Weighted clusters for the spin-1/2 Heisenberg model on a modulated honeycomb lattice, J = (0.6, 0.6, 1, 0.2)

Spins 1/2 sit on an infinite honeycomb lattice with a periodic pattern of couplings. Its 2D cell has six sites (A1, A2, B1, B2, C1, C2), and C1(1,0) is C1 shifted by (1,0) cells. Each cell's nine bonds form four symmetry classes:
class 1, J₁ = 0.6: A1–B1, A2–B2 (making dimers)
class 2, J₂ = 0.6: A1–C1, A1–C1(1,0), A2–C2, A2–C2(1,0) (making chains)
class 3, J₃ = 1: B1–B2, B1–B2(−1,0) (making chains)
class 4, J₄ = 0.2: C1–C2(0,−1) (making dimers)
H = Σ J Sᵢ·Sⱼ counts each bond once, with ħ = 1. Bound the ground-state energy per site, e.

Bounds are rounded outwards (lower ones down, upper ones up). Unless stated otherwise, gaps and percentages come from the printed numbers.

Let c₁, c₂, c₃, c₄ be the means of ⟨S·S⟩ over each class. Then e = 0.2 c₁ + 0.4 c₂ + (1/3)c₃ + (1/30)c₄. Adding angular momenta shows 2c₃ ≥ −1 on a two-arm star (B1, B2, B2(−1,0)), c₁ + 2c₂ ≥ −5/4 on a three-arm star (A1, B1, C1, C1(1,0)), c₁ + 2c₃ ≥ −5/4 on a three-arm star (B1, A1, B2, B2(−1,0)) and 2c₂ + c₄ ≥ −5/4 on a three-arm star (C1, A1, A1(−1,0), C2(0,−1)). Multiplying by 2/15, 1/6, 1/30 and 1/30 and summing gives e ≥ −0.4250.

Any state bounds e from above. These repeat a unit along the given cell vectors, perhaps with commuting or disjoint gates on top, so that interval arithmetic can evaluate them on the infinite lattice.
optimized unit | repeated by | e ≤
six unentangled spins | (1,0) (0,1) | −0.2416
six spins with 9 commuting gates exp(−iθSᶻSᶻ), one a bond, in local axes | (1,0) (0,1) | −0.3415
one 16-site and one 8-site cluster | (3,−1) (1,1) | −0.3371
one 16-site and one 2-site cluster joined by four 4-site gates | (3,0) (1,−1) | −0.3546

For Anderson's cluster bound, spread one cell's total couplings, 1.2 for c₁, 2.4 for c₂, 2 for c₃ and 0.2 for c₄, over the matching terms in a cluster, to make an operator W. Averaged over its symmetry copies, ⟨W⟩ = 6e in the ground state, so e ≥ λ/6 for its lowest eigenvalue λ. The weights can be tuned, and other terms added with weights that cancel over equivalent places, since neither changes that average. These are six of 44 clusters tried with tuned weights, each the best trade-off of bound and simplicity in its size range, except V, picked as a weaker contrast:
I, B1 with two of its three neighbours and four further sites: B1, B2, B2(−1,0), A2, A2(−1,0), C2, C1(0,1)
II, a class-2 bond with its four neighbours and three further sites: A1, C1, C2(0,−1), A1(−1,0), C1(1,0), B1, B2(−1,0), B1(−1,0), B2
III, C1 with its three neighbours and seven further sites: C1, C2(0,−1), A1, A1(−1,0), B1, B1(−1,0), B2(−1,0), C1(1,0), C1(−1,0), B2, B2(−2,0)
IV, C1 with its three neighbours and nine further sites: C1, C2(0,−1), A1, A1(−1,0), B1, B1(−1,0), B2(−1,0), C1(1,0), C1(−1,0), C2(1,−1), C2(−1,−1), B2, B2(−2,0)
V, A1 with its three neighbours and nine further sites: A1, B1, C1, C1(1,0), C2(0,−1), C2(1,−1), A2(0,−1), B2, B2(−1,0), A1(1,0), A1(−1,0), A2(1,−1), A2(−1,−1)
VI, a hexagon with its six neighbours and four further sites: A1, C1, C2(0,−1), A2(0,−1), C2(1,−1), C1(1,0), B1, B2(0,−1), A1(1,0), A1(−1,0), A2(1,−1), A2(−1,−1), B2, B1(0,−1), B2(−1,0), B1(1,−1)

The table has certified lower bounds on e, with the number of free weights in brackets. The gap is from a row's best bound to the best trial state's energy, relative to that energy's magnitude, 0.3546.
cluster | sites | bonds by class | equal weights | tuned weights | added pair terms | added four-site terms | gap | seconds
I | 7 | 2+2+2+1 | −0.4421 | none free | none free | none free | 25% | <0.1
II | 9 | 2+3+3+1 | −0.4202 | −0.3959 (5) | −0.3918 (15) | −0.3916 (83) | 10% | 0.5
III | 11 | 2+4+4+1 | −0.3948 | −0.3844 (2) | −0.3799 (7) | −0.3797 (27) | 7.1% | 0.6
IV | 13 | 2+4+4+3 | −0.3903 | −0.3832 (3) | −0.3767 (15) | not run | 6.2% | 2
V | 13 | 1+8+2+2 | −0.4093 | −0.3886 (3) | −0.3863 (15) | not run | 8.9% | 2
VI | 16 | 2+8+4+2 | −0.4042 | −0.3881 (1) | −0.3858 (5) | not run | 8.8% | 21
On IV, tuned weights close 20% of the gap from −0.3903 and added pair terms 18%. The 13 sites of IV beat the 16 of VI by 0.0091.

Number the sites of IV from 1 to 13. Each row's terms share its weight evenly.
for | terms | equal weight | mean in a ground state of that W | tuned weight
c₁ | 3–5, 4–6 | 1.2 | −0.268 | 1.2
c₂ | 1–3, 1–4 | 1.2 | −0.374 | 1.54
c₂ | 3–8, 4–9 | 1.2 | −0.523 | 0.86
c₃ | 5–7, 6–7 | 1 | −0.375 | 1.24
c₃ | 5–12, 6–13 | 1 | −0.525 | 0.76
c₄ | 1–2 | 1/15 | −0.205 | 0.13
c₄ | 8–10, 9–11 | 2/15 | −0.220 | 0.07
Equal weights let c₂ be −0.523 on 3–8 but −0.374 on the equivalent 1–3. Tuning gives these two terms the weights 0.43 and 0.77, and both means become −0.430 in a mixture of the tuned W's lowest states. For total Sᶻ = 1/2, 3/2, 5/2, 7/2, 9/2, W's lowest levels are −2.2987, −2.2987, −2.2062, −1.9804, −1.3100, and no other sector goes below the least of them. With these rounded weights, interval Cholesky factorization proves W ≥ −2.2988, so e ≥ −0.3832.

That optimum still tells apart operators that the lattice makes equivalent. Added terms equalize the sets (a), (b) and (c) in turn, each the best of up to four tried, using three of the twelve further free weights.
set | added terms | mean just before its turn | weight
(a) | S·S on 1–7 | −0.189 | 0.17
(a) | S·S on 8–12, 9–13 | −0.325 | −0.17
(b) | S·S on 1–10, 1–11 | −0.125 | 0.12
(b) | S·S on 2–8, 2–9 | −0.326 | −0.12
(c) | S·S on 2–7 | 0.115 | −0.06
(c) | S·S on 10–12, 11–13 | 0.174 | 0.06
The seven earlier weights are now 1.2, 1.62, 0.78, 1.28, 0.72, 0.2, 0. With this rounding, W ≥ −2.2736, so e ≥ −0.3790, a gain of 0.0042. With unrounded weights, the three steps bring 42%, 47% and 11% of the gain. The table's −0.3767 comes from a separate certificate, with all 15 free weights tuned to seven decimals.

The best lower bound is the table's entry for IV with added pair terms, whose certificate isn't printed. So −0.3767 ≤ e ≤ −0.3546, which is 0.1130 to 0.1351 below the unentangled state's −0.2416. Quantum Monte Carlo on 960 sites at temperature 1/40 gives an uncertified −0.3599 ± 0.0001, 76% of the way from the lower bound to the upper.
uncertified mean | optimum of cluster IV | best trial state | difference × coefficient in e
c₁ | −0.2941 | −0.2680 | 0.0052
c₂ | −0.4262 | −0.4087 | 0.0070
c₃ | −0.4262 | −0.3998 | 0.0088
c₄ | −0.1594 | −0.1300 | 0.0010
The last column adds up to 0.0220, which differs from cluster IV's gap of 0.0221 owing to rounding.

Retuning cluster IV, without added terms, at other values of J₂ gives these bounds, beside its uncertified means:
J₂ | e ≥ | c₁ | c₂ | c₃ | c₄
0 | −0.2444 | −0.50 | 0.00 | −0.36 | −0.75
0.2 | −0.2752 | −0.42 | −0.36 | −0.39 | −0.39
0.4 | −0.3270 | −0.35 | −0.41 | −0.42 | −0.27
0.8 | −0.4413 | −0.27 | −0.44 | −0.44 | −0.19
1 | −0.5005 | −0.24 | −0.45 | −0.45 | −0.17
1.4 | −0.6209 | −0.20 | −0.45 | −0.45 | −0.15
Used as a trial state at another J₂, the original ground state has energy e + ((2/3)c₂)(J₂ − 0.6), which can't be below that row's bound. Since e ≤ −0.3546, J₂ = 1.4 gives c₂ ≥ (−0.6209 + 0.3546)/(8/15) ≥ −0.500 and J₂ = 0.2 gives c₂ ≤ (−0.2752 + 0.3546)/(−4/15) ≤ −0.297.